Lowest level of a polyomino of 14 squares with free and hard walls

· · · A ·
· B C D E
F G H I J
K L M N ·

In the union of these 14 unit squares, a particle has the energy ∫|∇ψ|² + ∮αψ², so that ∂ψ/∂n + αψ = 0 on the boundary. Here α = ∞ (hard, ψ = 0) along the bottom of KLMN, the left of A and the right of EJ; and α = 0 (free, or Neumann) on every other wall. Bound the lowest eigenvalue λ, in the continuum. Where is the coarse lower bound's slack?

Bounds are rounded outwards (lower ones down, upper ones up). Gaps come from the printed bounds.

Along a straight run of squares, the energy per unit probability is at least the lowest level of an interval with the same length and end coefficients.

direction | runs | length | α at the ends | level ≥
along x | A | 1 | 0, ∞ | 2.467
along x | BCDE | 4 | 0, ∞ | 0.154
along x | FGHIJ | 5 | 0, ∞ | 0.098
along x | KLMN | 4 | 0, 0 | 0
along y | ADIN | 4 | 0, ∞ | 0.154
along y | BGL, CHM | 3 | 0, ∞ | 0.274
along y | EJ | 2 | 0, 0 | 0
along y | FK | 2 | 0, ∞ | 0.616

No square's two runs are cheaper than J's, so slicing gives λ ≥ 0.098.

From above, try a piecewise bilinear ψ with these corner values:

 ·  ·  ·  0  1  ·
 · 15 12  0  2  0
12 13 11  7  3  0
 9  8  7  5  3  0
 0  0  0  0  0  ·

Summed over A to N, ∫|∇ψ|² = (16 + 52 + 502 + 138 + 40 + 100 + 136 + 112 + 64 + 54 + 436 + 340 + 226 + 106)/6 = 387 and ∫ψ² = (28 + 5878 + 2260 + 384 + 76 + 4018 + 3490 + 2080 + 760 + 108 + 868 + 676 + 436 + 196)/36 = 1181/2. So λ ≤ 774/1181 ≤ 0.6554.

Hersch's method gives each shared edge its own number p, and adds p∫ψ² over that edge to the energy on one side and −p∫ψ² on the other, which changes nothing in total. Each square then separates into intervals with these Robin coefficients at their ends (α at walls), and λ is at least the lowest square's level. The table gives each interval's two coefficients and its ground state, with rounded constants and coordinates measured within the square, and adds up the exact levels, each rounded down.

square | x ends: ground state | y ends: ground state | level ≥
A | (∞, 0): sin(πx/2) | (−1.24, 0): cosh(1.40(1−y)) | 2.467 − 1.962 = 0.505
B | (0, 0.22): cos(0.453x) | (0.34, 0): cos(0.552(1−y)) | 0.204 + 0.304 = 0.508
C | (−0.22, 0.73): cos(0.546x + 0.38) | (0.22, 0): cos(0.453(1−y)) | 0.297 + 0.204 = 0.501
D | (−0.73, 0.8): sinh(0.709(1−x) + 1.4) | (0.12, 1.24): cos(1.01y − 0.12) | −0.503 + 1.014 = 0.511
E | (−0.8, ∞): sin(0.759(1−x)) | (−0.07, 0): cosh(0.268(1−y)) | 0.576 − 0.072 = 0.504
F | (0, −0.13): cosh(0.369x) | (0.83, 0): cos(0.802(1−y)) | −0.136 + 0.643 = 0.507
G | (0.13, 0.19): cos(0.558x − 0.23) | (0.86, −0.34): sin(0.440y + 0.47) | 0.310 + 0.193 = 0.503
H | (−0.19, 0.39): cos(0.343x + 0.51) | (0.89, −0.22): cos(0.621y − 0.96) | 0.117 + 0.385 = 0.502
I | (−0.39, 0.85): sin(0.334(1−x) + 0.37) | (0.67, −0.12): cos(0.629y − 0.82) | 0.111 + 0.395 = 0.506
J | (−0.85, ∞): sin(0.661(1−x)) | (0, 0.07): cos(0.262y) | 0.436 + 0.068 = 0.504
K | (0, 0.02): cos(0.141x) | (∞, −0.83): sin(0.702y) | 0.019 + 0.492 = 0.511
L | (−0.02, 0.12): cos(0.307x + 0.065) | (∞, −0.86): sin(0.639y) | 0.094 + 0.408 = 0.502
M | (−0.12, 0.36): cos(0.427x + 0.27) | (∞, −0.89): sin(0.568y) | 0.182 + 0.322 = 0.504
N | (−0.36, 0): cosh(0.638(1−x)) | (∞, −0.67): sin(0.963y) | −0.408 + 0.927 = 0.519

Hence λ ≥ 0.501, set by C. Subdividing tightens this. Each row below uses the optimal p on its grid for the lower bound, and Rayleigh–Ritz with piecewise biquadratic functions for the upper one. Graded parts grow as 1:3:5:… from both ends.

parts per side | numbers p | functions | lower | upper | gap/upper | time
1 | 19 | 58 | 0.506 | 0.592 | 15% | 5 ms
2 equal | 94 | 230 | 0.525 | 0.580 | 9.5% | 20 ms
4 graded | 412 | 910 | 0.543 | 0.569 | 4.6% | 30 ms
8 graded | 1720 | 3614 | 0.553 | 0.565 | 2.1% | 0.2 s
16 graded | 7024 | 14398 | 0.5579 | 0.5625 | 0.82% | 0.7 s

With undivided squares, the best p makes all 14 levels equal, and their Lagrange multipliers act as probabilities. On the best trial state the 14 inequalities have a total slack of 0.5625 − 0.506 ≈ 0.057. The shares, uncertified, are:

square | multiplier | trial probability | slack
B | 26.5% | 26.9% | 2.0%
G | 13.9% | 15.6% | 2.7%
F | 12.4% | 15.5% | 1.2%
C | 16.6% | 13.9% | 49.7%
H | 10.2% | 10.0% | 2.2%
I | 4.7% | 4.0% | 1.6%
D | 5.0% | 3.3% | 25.0%
K | 2.6% | 3.2% | <0.1%
L | 2.5% | 2.9% | 0.1%
M | 1.9% | 2.0% | 0.2%
N | 1.1% | 1.0% | 0.5%
J | 0.8% | 0.7% | 0.2%
E | 0.8% | 0.6% | 0.4%
A | 1.0% | 0.4% | 14.2%